The one-dimensional soft-Coulomb model of He₂

Four electrons on a continuous line repel by w(r) = 1/√(r² + 1), in atomic units. Fixed nuclei of charges 2 and 2 at x = −1 and 1 attract each with v(x) = −2/√((x + 1)² + 1) − 2/√((x − 1)² + 1). E is the lowest singlet, and E′ the lowest triplet. Nuclear repulsion is not included.

Bounds, including those on v, orbital energies and Onsager's cost, are rounded outwards (lower ones down, upper ones up). Gaps and the percentage recovered come from the printed numbers.

Cutting the line at ±22 with Neumann conditions can only lower E, and v ≥ −0.183 outside. With one, two, three or four electrons out there, their repulsion dropped and the rest bounded as below, the energy is at least −5.593 − 0.183 = −5.776, −4.592 − 2 × 0.183 = −4.958, −2.643 − 3 × 0.183 = −3.192 or −4 × 0.183 = −0.732. So a lower bound for |x| < 22 holds on the whole line, up to −5.776.

At the nuclei, v(1) = −2/√5 − 2 = −2.894. Inside the cuts, orbitals 1 to 6 have energies of at least −2.643, −2.043, −1.388, −0.988, −0.723, −0.551. Dropping w gives E ≥ −2 × 2.643 − 2 × 2.043 = −9.372.

Onsager: w is positive definite, so the four electrons with countercharges 1.5 and 1.5 at −1 and 1 have energy ≥ 0, self-terms included. In place of their repulsion, v becomes −0.5/√((x + 1)² + 1) − 0.5/√((x − 1)² + 1), at a cost of ½(4 + 1.5² + 1.5²)w(0) + 2.25w(2) ≤ 5.257. The new levels inside the cuts give E ≥ −2 × 0.586 − 2 × 0.309 − 5.257 = −7.047, recovering 70% of w's effect (about 3.30).

A preliminary trial state gives E ≤ −6.06. Bazley's inequality w ≥ P[P(w + c)⁻¹P]⁻¹P − c holds for any projection P and shift c > 0. If P keeps the orbital products with energy under the cutoff −6.06 + 6c, all others stay at or above −6.06, and a finite matrix gives the bound. Projected singly, the pairs in the orbitals (1,1,2,2), even or odd under exchange, would trade means for harmonic means:
pair | number | ⟨w⟩ | 1/⟨1/(w + 0.02)⟩ − 0.02
(1,1) even | 1 | 0.728 | 0.657
(1,2) odd | 3 | 0.616 − 0.131 ≈ 0.485 | 0.438
(1,2) even | 1 | 0.616 + 0.131 ≈ 0.747 | 0.678
(2,2) even | 1 | 0.593 | 0.474
First order is about −9.372 + 0.728 + 3 × 0.485 + 0.747 + 0.593 ≈ −5.849. The cutoff −5.94 keeps 166 singlets and gives −6.087. The best trial state's main configurations in the first eight orbitals have these uncertified weights.
orbitals | energy | in that matrix's lowest state | in the best trial state
(1,1,2,2) | −2 × 2.643 − 2 × 2.043 = −9.372 | 0.7837 | 0.7747
(1,1,2,4) | −2 × 2.643 − 2.043 − 0.988 = −8.317 | 0.1407 | 0.1466
(1,2,2,3) | −2.643 − 2 × 2.043 − 1.388 = −8.117 | 0.0600 | 0.0606
(1,1,3,3) | −2 × 2.643 − 2 × 1.388 = −8.062 | 0.0108 | 0.0116
(1,2,3,4) | −2.643 − 2.043 − 1.388 − 0.988 = −7.062 | 0.0017 | 0.0019
(1,1,4,4) | −2 × 2.643 − 2 × 0.988 = −7.262 | 0.0015 | 0.0017
(1,2,3,6) | −2.643 − 2.043 − 1.388 − 0.551 = −6.625 | 0.0002 | 0.0003
all others | – | 0.0014 | 0.0026

Rayleigh–Ritz with walls at ±22 gives upper bounds, and gaps are relative to w's effect, 3.30.
c | cutoff | Neumann states | lower | upper | gap | time
0.02 | −5.94 | 166 | −6.087 | −6.065 | 0.67% | 0.21 s
0.15 | −5.16 | 485 | −6.0766 | −6.0669 | 0.29% | 0.44 s
0.3 | −4.26 | 1332 | −6.0721 | −6.0676 | 0.14% | 1.7 s
With fewer states, Neumann cuts at ±3 give −6.256 inside but only −7.377 outside, and walls there give −5.744. Neumann cuts at ±6 give −6.073 inside but only −6.267 outside, and walls there give −6.065. Altogether −6.0721 ≤ E ≤ −6.0676.

The same method encloses the other state.
state | bound without w (inside the cuts) | main orbitals and weight | lower | upper | minus E
lowest triplet | −8.717 | (1,1,2,3), 54% | −5.7965 | −5.7894 | [0.2711, 0.2827]

Moving the two nuclei gives:
distance | nuclear repulsion | that plus E | E′ − E
1 | 4w(1) = 2.8284 | [−3.7138, −3.7047] | [0.1732, 0.1952]
1.5 | 4w(1.5) = 2.2188 | [−4.0902, −4.0820] | [0.2138, 0.2380]
2 | 4w(2) = 1.78885 | [−4.2833, −4.2787] | [0.2711, 0.2827]
2.5 | 4w(2.5) = 1.4856 | [−4.3823, −4.3734] | [0.3150, 0.3359]
3.5 | 4w(3.5) = 1.0989 | [−4.4524, −4.4436] | [0.3825, 0.4082]
The total falls at each step outwards.